Ground-state bootstrap of a Fermi–Pasta–Ulam–Tsingou chain with fixed ends

On the whole of ℝ², with ħ = 1, H = ½(p_x² + p_y²) + V and
  V = 0.5[x² + (y − x)² + y²] + 0.5[x⁴ + (y − x)⁴ + y⁴] − y².
Bound the ground energy E₀ on both sides.

Bounds, including derived ones, are rounded outwards (lower ones down, upper ones up). Widths and growth factors come from the printed numbers, and keep two significant digits.

Expanded, V = x⁴ − 2x³y + 3x²y² − 2xy³ + y⁴ + x² − xy. The ground state is invariant under (x, y) → (−x, −y). The partial derivatives of V are
  V_x = 4x³ − 6x²y + 6xy² − 2y³ + 2x − y
  V_y = −2x³ + 6x²y − 6xy² + 4y³ − x
Stationarity, ⟨[H, O]⟩ = 0, gives
  O = xp_x: ⟨p_x²⟩ = 4⟨x⁴⟩ − 6⟨x³y⟩ + 6⟨x²y²⟩ − 2⟨xy³⟩ + 2⟨x²⟩ − ⟨xy⟩
  O = yp_y: ⟨p_y²⟩ = −2⟨x³y⟩ + 6⟨x²y²⟩ − 6⟨xy³⟩ + 4⟨y⁴⟩ − ⟨xy⟩
  O = xp_y − yp_x: −2⟨x⁴⟩ + 2⟨x³y⟩ − 2⟨xy³⟩ + 2⟨y⁴⟩ − ⟨x²⟩ − 2⟨xy⟩ + ⟨y²⟩ = 0
So E₀ = ⟨ε⟩, with ε = 3x⁴ − 6x³y + 9x²y² − 6xy³ + 3y⁴ + 2x² − 2xy.

Every state has ⟨O†O⟩ ≥ 0, and the ground state also has ⟨O†[H, O]⟩ ≥ 0, as O cannot lower its energy. For O = ∂_x + W, with a polynomial W, these are ⟨P⟩ ≥ 0 and ⟨N⟩ ≥ 0, where
  P = xV_x + W² − W_x, N = ½V_xx − 2WV_x + 0.5|∇W|², and likewise in the other variables.

From below:
  O = ∂_x + 2x − 0.6y: P₁ = 4x⁴ − 6x³y + 6x²y² − 2xy³ + 6x² − 3.4xy + 0.36y² − 2
  O = ∂_y − 0.6x + 1.4y: P₂ = −2x³y + 6x²y² − 6xy³ + 4y⁴ + 0.36x² − 2.68xy + 1.96y² − 1.4
  ε − 0.5P₁ − 0.5P₂ = x⁴ − 2x³y + 3x²y² − 2xy³ + y⁴ − 1.18x² + 1.04xy − 1.16y² + 1.7
This equals 1.27 + vᵀGv, where the positive pivots of G's Gaussian elimination show that it is a sum of squares:
  v = (y², xy, x², 1), G = [1, −1, 0.9, −0.58; −1, 1.2, −1, 0.52; 0.9, −1, 1, −0.59; −0.58, 0.52, −0.59, 0.43], pivots ≈ 1.0, 0.20, 0.14, 0.0070
Hence E₀ ≥ 1.27.

From above:
  O = ∂_x + 2.73x − 0.141y: N₃ = −21.84x⁴ + 33.888x³y − 34.452x²y² + 12.612xy³ − 0.564y⁴ − 4.92x² + 0.024xy + 2.718y² + 4.7363905
  O = ∂_y − 0.141x + 2.53y: N₄ = −0.564x⁴ + 11.812x³y − 32.052x²y² + 31.488xy³ − 20.24y⁴ + 2.718x² − 0.94xy + 6y² + 3.2103905
  −ε − 0.2N₃ − 0.2N₄ = 1.4808x⁴ − 3.14x³y + 4.3008x²y² − 2.82xy³ + 1.1608y⁴ − 1.5596x² + 2.1832xy − 1.7436y² − 1.5893562
This equals −2.26 + vᵀGv:
  v = (y², xy, x², 1), G = [1.1608, −1.41, 1, −0.8718; −1.41, 2.3008, −1.57, 1.0916; 1, −1.57, 1.4808, −0.7798; −0.8718, 1.0916, −0.7798, 0.6706438], pivots ≈ 1.2, 0.59, 0.40, 0.014
Hence E₀ ≤ 2.26.

Give weight 1 to x and y and weight 2 to each momentum. Both conditions, for all O up to a total weight, and stationarity, for products of two such O, form a semidefinite program in the moments. Its least and greatest ⟨H⟩ bound E₀, and its duals are checked exactly. The width between the bounds is relative to the zero-point energy, E₀ − min V ≈ 1.63.

constraints | free moments | lower | upper | width | seconds
⟨V⟩ with position moments only | 8 | −0.0278 | none | — | 0.02
weight 2, without ⟨O†[H, O]⟩ ≥ 0 | 7 | 1.34 | none | — | 0.02
weight 2 (8 operators) | 7 | 1.34 | 1.94 | 0.37 | 0.03
weight 3 (16 operators) | 15 | 1.5981 | 1.624 | 0.016 | 0.06
weight 4 (30 operators) | 24 | 1.6001448 | 1.600241 | 5.9×10⁻⁵ | 0.1
weight 5 (50 operators) | 39 | 1.60014981 | 1.60014996 | 9.2×10⁻⁸ | 0.6

Trial states give E₀ ≤ 1.78 (Hartree product) and E₀ ≤ 1.60014983 (44 oscillator states a variable). The bootstrap's upper bound passes the first at weight 3.

With constraints left out at weight 4, each bound's distance from the opposite end of the best interval, [1.60014981, 1.60014983], grows by the factor in brackets:

restriction | lower | upper
momenta appear in no product | 1.5936 (×1300) | 1.94 (×3700)
⟨O†O⟩ only without momenta | 1.40 (×40000) | 1.621 (×230)
⟨O†[H, O]⟩ ≥ 0 only to weight 3, stationarity kept | 1.5981 (×410) | 1.624 (×260)
no O of weight 4 acts on x | 1.59938 (×150) | 1.616 (×170)
no O of weight 4 acts on y | 1.5986 (×310) | 1.616 (×170)

The same constraints bound other means. The further columns are uncertified.

mean of | certified at weight 4 | a loose optimum at weight 2, without ⟨O†[H, O]⟩ ≥ 0 | Hartree product state
x² | [0.26261, 0.26270] | 0.2974 | 0.21
y² | [0.32698, 0.32713] | 0.42 | 0.25
xy | [0.11089, 0.11097] | 0.14 | 0 within 10⁻⁴
x⁴ | [0.19531, 0.19541] | 0.1545 | 0.12
p_x² | [1.12136, 1.12147] | 0.99 | 1.21

The loose optimum has ⟨x⁴⟩/⟨x²⟩² = 1.75, while the true ratio is in [2.830, 2.834]. The variance of y is at least 0.326, so the dipole sum rule makes its polarizability at least 4 × 0.326² ≥ 0.425. The harmonic approximation min V + ½Σω, with min V ≈ −0.028 and ω ≈ 0.86, 1.89, gives 1.347, which is provably too low.